LiH³⁺ at a bond length of 0.4 in a spheroidal cavity and in an electric field: a lower bound from the local energy, built term by term

An electron moves around two fixed nuclei on the z axis: A, of charge 3, at z = −0.2, and B, of charge 1, at z = 0.2. Its distances are a from A and b from B. An electric field of 8 is parallel to z. A hard wall confines it to a + b ≤ 1.6. E is the ground-state energy. In atomic units, without the constant Coulomb energy between A and B,
  H = −∇²/2 + V, with V = −3/a − 1/b + 8z.
A large variational calculation gives E ≈ −5.9655 (computed). The task is to prove a lower bound without a basis set.

Use the prolate spheroidal coordinates λ = 5(a + b)/2 and μ = 5(a − b)/2, and let p = λ² − μ², so that 1 ≤ λ ≤ 4, −1 ≤ μ ≤ 1 and V = −20λ/p + 10μ/p + 8λμ/5. The lowest state is unique and has no nodes, so it is a function of λ and μ. With Δ = ∇²,
  |∇λ|² = 25(λ² − 1)/p, |∇μ|² = 25(1 − μ²)/p, ∇λ·∇μ = 0, Δλ = 50λ/p, Δμ = −50μ/p.

The local energy of φ = exp(−S) is
  W = Hφ/φ = V + ΔS/2 − |∇S|²/2.
For any state ψ of this form, integration by parts gives ⟨ψ|H − W|ψ⟩ = ∫|∇ψ − ψ∇φ/φ|²/2 ≥ 0, so E ≥ inf W (Barta's inequality). Here S must be finite inside the region. It may have cusps, but no kink across a surface, which would add a delta function to W. W is concave in the coefficients of S, so optimizing them is a convex problem with one constraint for each configuration, and only a few constraints are active. Adding a multiple of f to S changes W at the rate Δf/2 − ∇S·∇f. It can raise the best bound by at most its coefficient times the sum of these rates, weighted by the active constraints' Lagrange multipliers. Limits are for ε → 0⁺. Where W diverges, the constraint is that its leading coefficient is not negative, and the rates are those of that coefficient. The rates use the printed coefficients. Multipliers and optimized values are only computed. The multipliers add up to 1, apart from those where W diverges, and negligible ones are left out. “Proved” means that W ≥ the bound, with its denominators cleared, was verified rigorously for all configurations by Bernstein subdivision. Proved bounds are rounded down, and the gaps and their percentages come from the bounds and E as printed.

Start with S = αλ + βμ + γ ln(4 − λ), for which
  W = −25β²(1 − μ²)/(2p) + 5(5α − 4)λ/p + 5(2 − 5β)μ/p + 8λμ/5 − 25γλ/(p(4 − λ)) − 25γ(λ² − 1)/(2p(4 − λ)²) − 25(α − γ/(4 − λ))²(λ² − 1)/(2p).
With γ = −0.5, β = 0.4 and α = 0.64, E ≥ −11.7 is proved, which leaves a gap of 5.7 to the computed E.
At the optimum, the active constraints are:
  (1) λ = 3, μ = −1 (on the axis, 0.40 from A): multiplier 1
  (2) λ = 1 + ε, μ = 1 (at B): εW → 25α/2 − 25β/2 − 25γ/6 − 5, multiplier 0.87
  (3) λ = 1, μ = ε − 1 (at A): εW → 25α/2 + 25β/2 − 25γ/6 − 15, multiplier 0.62
Constraint (1) lies on μ = −1, where
  W = −8λ/5 − 25γλ/((4 − λ)(λ² − 1)) − 25γ/(2(4 − λ)²) + 5(5β − 2)/(λ² − 1) + 5(5α − 4)λ/(λ² − 1) − 25(α − γ/(4 − λ))²/2.

Each new term comes from a scan of simple ones, with constants sized from the variational wave function. Every candidate in turn is added, with all the coefficients roughly optimized, and one is picked by how much of the gap it closes, with a penalty for a long Δf. The other candidates shown are sampled afterwards, favouring those that gain, but leaving out any that beat it or nearly tie. Pairs of the candidates shown are tried too, though some may be skipped. A pair is kept only if it looks clearly better than those tried that include the term picked and have no tiny coefficient. The search also tries dropping a term that it added earlier, or changing any constant in it. These tries are reported only when they are adopted.

Round 1. About 60 candidates are tried for a term δf, including these:
  f = ln(5 + λ − μ), Δf = (50(λ + μ)/(5 + λ − μ) + 25(μ² − λ²)/(5 + λ − μ)²)/p.
  f = λμ, Δf = 0.
  f = 1/(3 + μ), Δf = (50μ/(3 + μ)² + 50(1 − μ²)/(3 + μ)³)/p.
  f = μ²/(5 + λ), Δf = (50(1 − 3μ²)/(5 + λ) − 50λμ²/(5 + λ)² + 50μ²(λ² − 1)/(5 + λ)³)/p.
  f = μ²/(0.5 + λ), Δf = (50(1 − 3μ²)/(0.5 + λ) − 50λμ²/(0.5 + λ)² + 50μ²(λ² − 1)/(0.5 + λ)³)/p.
With all the coefficients optimized again:
  f | rates at (1), (2), (3) | weighted sum | best δ | bound
  ln(5 + λ − μ) | −2.6, 5, 0 | 1.8 | 3.5 | −6.7
  λμ | 29, 0, 0 | 29 | 0.16 | −7.4
  1/(3 + μ) | −0.78, 0.78, −3.1 | −2.0 | −2.3 | −8.8
  μ²/(5 + λ) | −0.43, −4.5, −4.5 | −7.1 | −0.50 | −8.6
  μ²/(0.5 + λ) | 0.36, −22, −22 | −32 | −0.11 | −8.6
Keep ln(5 + λ − μ), so that S = αλ + βμ + γ ln(4 − λ) + δ ln(5 + λ − μ).
With δ = 3.5, γ = −0.99, β = 1.13 and α = −0.16, E ≥ −6.75 is proved, which leaves a gap of 0.78.
At the optimum, the active constraints are:
  (1) λ = 1.42, μ = −0.37 (0.21 from A): multiplier 0.62996
  (2) λ = 2.73, μ = −1 (on the axis, 0.35 from A): multiplier 0.37
  (3) λ = 3.98, μ = 1 (on the axis, 0.60 from B): multiplier 0.00004
Constraint (3) lies on μ = 1, where
  W = 8λ/5 + 25δ/((4 + λ)(λ² − 1)) + 25δλ/((4 + λ)(λ² − 1)) − 25δ/(2(4 + λ)²) − 25γλ/((4 − λ)(λ² − 1)) − 25γ/(2(4 − λ)²) + 5(2 − 5β)/(λ² − 1) + 5(5α − 4)λ/(λ² − 1) − 25(α + δ/(4 + λ) − γ/(4 − λ))²/2.

Round 2. About 60 candidates are tried for a term ηf, including these:
  f = 1/λ², Δf = 50(1/λ² − 3/λ⁴)/p.
  f = λμ.
  f = ln(2 − μ), Δf = (50μ/(2 − μ) − 25(1 − μ²)/(2 − μ)²)/p.
  f = λ³, Δf = 150(2λ³ − λ)/p.
  f = ln(6 − μ), Δf = (50μ/(6 − μ) − 25(1 − μ²)/(6 − μ)²)/p.
With all the coefficients optimized again:
  f | rates at (1), (2), (3) | weighted sum | best η | bound
  1/λ² | 3.8, 2.8, 40 | 3.4 | 0.015 | −6.66
  λμ | −6.3, 26, −1200 | 5.6 | 0.091 | −6.39
  ln(2 − μ) | −0.12, −1.3, 1.7 | −0.56 | −0.035 | −6.69
  λ³ | 110, −130, −59000 | 19 | no gain (meaning under about 1% of what is left to gain)
  ln(6 − μ) | 0.19, −0.55, 0.34 | −0.084 | −0.62 | −6.68
Keep λμ, so that S = αλ + βμ + γ ln(4 − λ) + δ ln(5 + λ − μ) + ηλμ.
With η = 0.09, δ = 2, γ = −0.935, β = 0.78 and α = 0.122, E ≥ −6.4 is proved, which leaves a gap of 0.43.
At the optimum, the active constraints are:
  (1) λ = 1.44, μ = −0.57 (0.17 from A): multiplier 0.502
  (2) λ = 2.55, μ = −0.75 (0.36 from A): multiplier 0.39
  (3) λ = 1.45, μ = 1 (on the axis, 0.090 from B): multiplier 0.08
  (4) λ = 3.64, μ = 1 (on the axis, 0.53 from B): multiplier 0.02
  (5) λ = 1, μ = −0.75 (between A and B, 0.050 from A): multiplier 0.008
Constraint (5) lies on λ = 1, where
  W = 8μ/5 + 5(15α − 5γ − 12)/(3(1 − μ²)) + 5(2 − 5β)μ/(1 − μ²) + 25δ/((1 − μ²)(6 − μ)) + 25δμ/((1 − μ²)(6 − μ)) − 25δ/(2(6 − μ)²) − 25(β + η − δ/(6 − μ))²/2.

Round 3. About 60 candidates are tried for a term ζf, including these:
  f = ln(1.5 + μ), Δf = (25(μ² − 1)/(1.5 + μ)² − 50μ/(1.5 + μ))/p.
  f = ln(1.2 − μ²), Δf = (50(3μ² − 1)/(1.2 − μ²) + 100(μ⁴ − μ²)/(1.2 − μ²)²)/p.
  f = μ²/(0.3 + μ²), Δf = (50(1 − 3μ²)/(0.3 + μ²) + 50(7μ⁴ − 5μ²)/(0.3 + μ²)² + 200(μ⁴ − μ⁶)/(0.3 + μ²)³)/p.
  f = μ²/(0.1 + μ²), Δf = (50(1 − 3μ²)/(0.1 + μ²) + 50(7μ⁴ − 5μ²)/(0.1 + μ²)² + 200(μ⁴ − μ⁶)/(0.1 + μ²)³)/p.
  f = ln(4 + λ), Δf = (50λ/(4 + λ) − 25(λ² − 1)/(4 + λ)²)/p.
The rates are left out, because not all their weighted sums are reliable.
With all the coefficients optimized again:
  f | best ζ | bound
  ln(1.5 + μ) | −0.015 | −6.37
  ln(1.2 − μ²) | 0.0018 | −6.38
  μ²/(0.3 + μ²) | −0.0068 | −6.34
  μ²/(0.1 + μ²) | −0.0029 | −6.37
  ln(4 + λ) | −0.17 | −6.38
Some of their pairs, including the one that looked best, as ζf + κg:
  f | g | best ζ, κ | bound
  μ²/(0.1 + μ²) | ln(4 + λ) | −0.0024, −0.19 | −6.36
  ln(1.5 + μ) | ln(1.2 − μ²) | −0.069, 0.010 | −6.29
  ln(1.5 + μ) | μ²/(0.1 + μ²) | −0.012, −0.0027 | −6.35
  ln(1.5 + μ) | μ²/(0.3 + μ²) | −0.0093, −0.0065 | −6.33
Keep ln(1.5 + μ) and ln(1.2 − μ²), so that S = αλ + βμ + γ ln(4 − λ) + δ ln(5 + λ − μ) + ηλμ + ζ ln(1.5 + μ) + κ ln(1.2 − μ²).
With κ = 0.01, ζ = −0.07, η = 0.08, δ = 2.25, γ = −0.955, β = 0.901 and α = 0.069, E ≥ −6.31 is proved, which leaves a gap of 0.34.

So far, S = 0.069λ + 0.901μ − 0.955 ln(4 − λ) + 2.25 ln(5 + λ − μ) + 0.08λμ − 0.07 ln(1.5 + μ) + 0.01 ln(1.2 − μ²)
gives E ≥ −6.31. The gap is 6.0% of the first one. Optimized, all the terms give −6.29, and leaving out one that was added earlier would give:
  without ln(5 + λ − μ): −6.89
  without λμ: −6.63
  without ln(1.5 + μ): −6.38

The search went further. Those steps are left out, as each gained little or was not proved, but they did lead to a better bound. The best one proved is E ≥ −6.25, which leaves a gap of 0.28, and comes from
  S = 0.202λ + 0.78μ − 0.908 ln(4 − λ) + 1.5 ln(5 + λ − μ) + 0.11λμ − 0.11 ln(1.5 + μ) + 0.03 ln(1.5 − μ²) − 0.009μ²/λ².